Moment hierarchy for the spin-1/2 XXZ model in a field on a modulated checkerboard lattice, J = (−0.5, 1, −0.6, 1), Δ = 2, h = 3

Spins 1/2 with Pauli matrices X, Y, Z sit on an infinite checkerboard lattice with a periodic pattern of couplings. Its 2D cell has four sites (A1 to A4), and A4(1,0) is A4 shifted by (1,0) cells. Each cell's twelve bonds form four symmetry classes:
class 1, J₁ = −0.5: A1–A4, A1–A4(1,0), A2–A3, A2–A3(1,0) (making chains)
class 2, J₂ = 1: A1–A3, A2–A4(1,−1) (making dimers)
class 3, J₃ = −0.6: A1–A3(1,1), A2–A4 (making dimers)
class 4, J₄ = 1: A1–A2, A1–A2(0,1), A3–A4, A3–A4(0,−1) (making chains)
H = Σ J (XᵢXⱼ + YᵢYⱼ + Δ ZᵢZⱼ) − h Σ Zᵢ counts each bond once, with Δ = 2 and h = 3. Bound the ground-state energy per site, e.

Bounds and proved ranges are rounded outwards (lower ends down, upper ends up), and the levels in the term-by-term sum down; a tiny safety margin can shift even round values. Gaps and percentages come from the printed numbers.

Let t₁, t₂, t₃, t₄ be the means of ⟨XX + YY⟩ over each class, z₁, z₂, z₃, z₄ those of ⟨ZZ⟩ over each class and m that of ⟨Z⟩ over the sites. Then e = −0.5 t₁ + 0.5 t₂ − 0.3 t₃ + t₄ − z₁ + z₂ − 0.6 z₃ + 2z₄ − 3m. Averaged over spin rotations about z, a bond has ⟨XX⟩ = ⟨YY⟩ = t/2. Let each bond take the field (15/23)|J| from each end. One bond splits into blocks with ZZ = −1 and 1, with levels 0, 2, −38/23, −8/23 in class 1; −4, 0, 16/23, 76/23 in classes 2 and 4; 0, 2.4, −228/115, −48/115 in class 3. Term by term, e ≥ −38/23 − (3/2) × 4 − (1/2) × 1.9827 > −8.6436.

Any state bounds e from above. These repeat a unit along the given cell vectors, perhaps with commuting or disjoint gates on top, so that interval arithmetic can evaluate them on the infinite lattice.
optimized unit | repeated by | e ≤
four unentangled spins | (1,0) (0,1) | −3.4 + 10⁻⁶
four spins with 12 commuting gates exp(−iθSᶻSᶻ), one a bond, in local axes | (1,0) (0,1) | −3.7271
one 16-site cluster | (2,0) (1,−2) | −3.6509
one 16-site cluster joined by three 4-site gates | (2,1) (0,2) | −3.7372

The matrix ⟨P†Q⟩ over any list of operators is positive semidefinite in every state. A ground state averaged over symmetries keeps its energy, so entries can be equated under translations and 4 point operations, and many vanish or coincide by spin symmetries and time reversal. Optimizing over the remaining entries, or moments, is a semidefinite program, whose dual certificate is verified in interval arithmetic. The list is centred on A1, with 1 included, and reach is the sum of an operator's sites' distances from the centre, in bonds. For example, with A1, A4, A3, A3(1,1) as sites 0 to 3, the matrix's real part includes
P \ Q | X₀ | X₁ | X₂ | iZ₀Y₂ | iZ₀Y₃
X₀ | 1 | (1/2)t₁ | (1/2)t₂ | (1/2)t₂ | (1/2)t₃
X₁ | (1/2)t₁ | 1 | (1/2)t₄ | 0 | 0
X₂ | (1/2)t₂ | (1/2)t₄ | 1 | −z₂ | 0
iZ₀Y₂ | (1/2)t₂ | 0 | −z₂ | 1 | ⟨Y₂Y₃⟩
iZ₀Y₃ | (1/2)t₃ | 0 | 0 | ⟨Y₂Y₃⟩ | 1

rung | operators added (how many) | moments | e ≥ | relative gap to −3.7372 | seconds
1 | X, Y, Z to reach 1 (21); H's own bond strings to reach 1 (18) | 62 | −4.2844 | 15% | <0.1
2 | X, Y, Z to reach 3 (141); H's own bond strings to reach 2 (36) | 706 | −4.2094 | 13% | 0.4
3 | other Pauli strings on bonds to reach 2 (72) | 1201 | −3.9245 | 5.0% | 0.9
4 | other Pauli strings on bonds to reach 5 (516) | 4208 | −3.8574 | 3.2% | 33

Starting from rung 3's −3.9245, each group of operators is either dropped or extended by one shell, and the extensions' gains were used to choose rung 4:
operators | e ≥ if dropped | next reach (how many) | moments | e ≥ if extended
X, Y, Z | −4.1432 | 4 (237) | 1781 | −3.9215
H's own bond strings | −3.9490 | 3 (90) | 1944 | −3.9138
other Pauli strings on bonds | −4.2094 | 3 (180) | 2064 | −3.8701
Dropping other Pauli strings on bonds costs most, 0.2849 or 152% of that rung's gap. Of the extensions that were run, that of other Pauli strings on bonds gains most, 0.0544 or 29% of that rung's gap.

Rung 4 raises the −8.6436 found by hand to −3.8574, with a separate certificate that isn't printed. So −3.8574 ≤ e ≤ −3.7372, which is 0.3372 to 0.4574 below the unentangled state's −3.4. Diagonalizing 16 sites with periods (2,0) (0,2) gives an uncertified −3.7462. Minimizing and maximizing a mean under rung 3 and e ≤ −3.7372 bounds it too.
symmetry-averaged mean | rung 4, uncertified | best trial state | proved range
t₁ | 0.110 | 0.042 | −0.105 to 0.568
t₂ | −0.634 | −0.433 | −1.241 to −0.017
t₃ | 0.085 | 0.086 | not run
t₄ | −0.601 | −0.408 | not run
z₁ | 0.689 | 0.863 | not run
z₂ | −0.802 | −0.911 | not run
z₃ | −0.567 | −0.865 | not run
z₄ | −0.784 | −0.905 | not run
m | 0.047 | 0.000 | −0.026 to 0.321
XX on A1–A3(1,0) (2 steps) | −0.068 | not run | −0.420 to 0.289
XX on A1–A3(0,1) (2 steps) | −0.065 | not run | −0.424 to 0.304
XX on A1–A1(1,−1) (3 steps) | 0.024 | not run | −0.380 to 0.412
XX on A1–A2(0,−1) (3 steps) | −0.033 | not run | not run
XX on A1–A1(2,0) (4 steps) | −0.007 | not run | not run

At other values of h, rung 3 and a state with commuting gates, its repeating unit and angles chosen afresh for each row, give these bounds, beside some of the rung's uncertified means:
h | e ≥ | e ≤ | relative gap | m | XX on A1–A3(1,0)
0 | −3.8277 | −3.7271 | 2.7% | 0.00 | −0.05
1 | −3.8398 | −3.7271 | 3.0% | 0.02 | −0.05
2 | −3.8651 | −3.7271 | 3.7% | 0.04 | −0.06
4 | −4.0880 | −3.7271 | 9.7% | 0.23 | −0.13
5 | −4.3851 | −3.9391 | 11% | 0.36 | −0.16
7 | −5.6001 | −5.5999 | 0.0036% | 1.00 | 0.00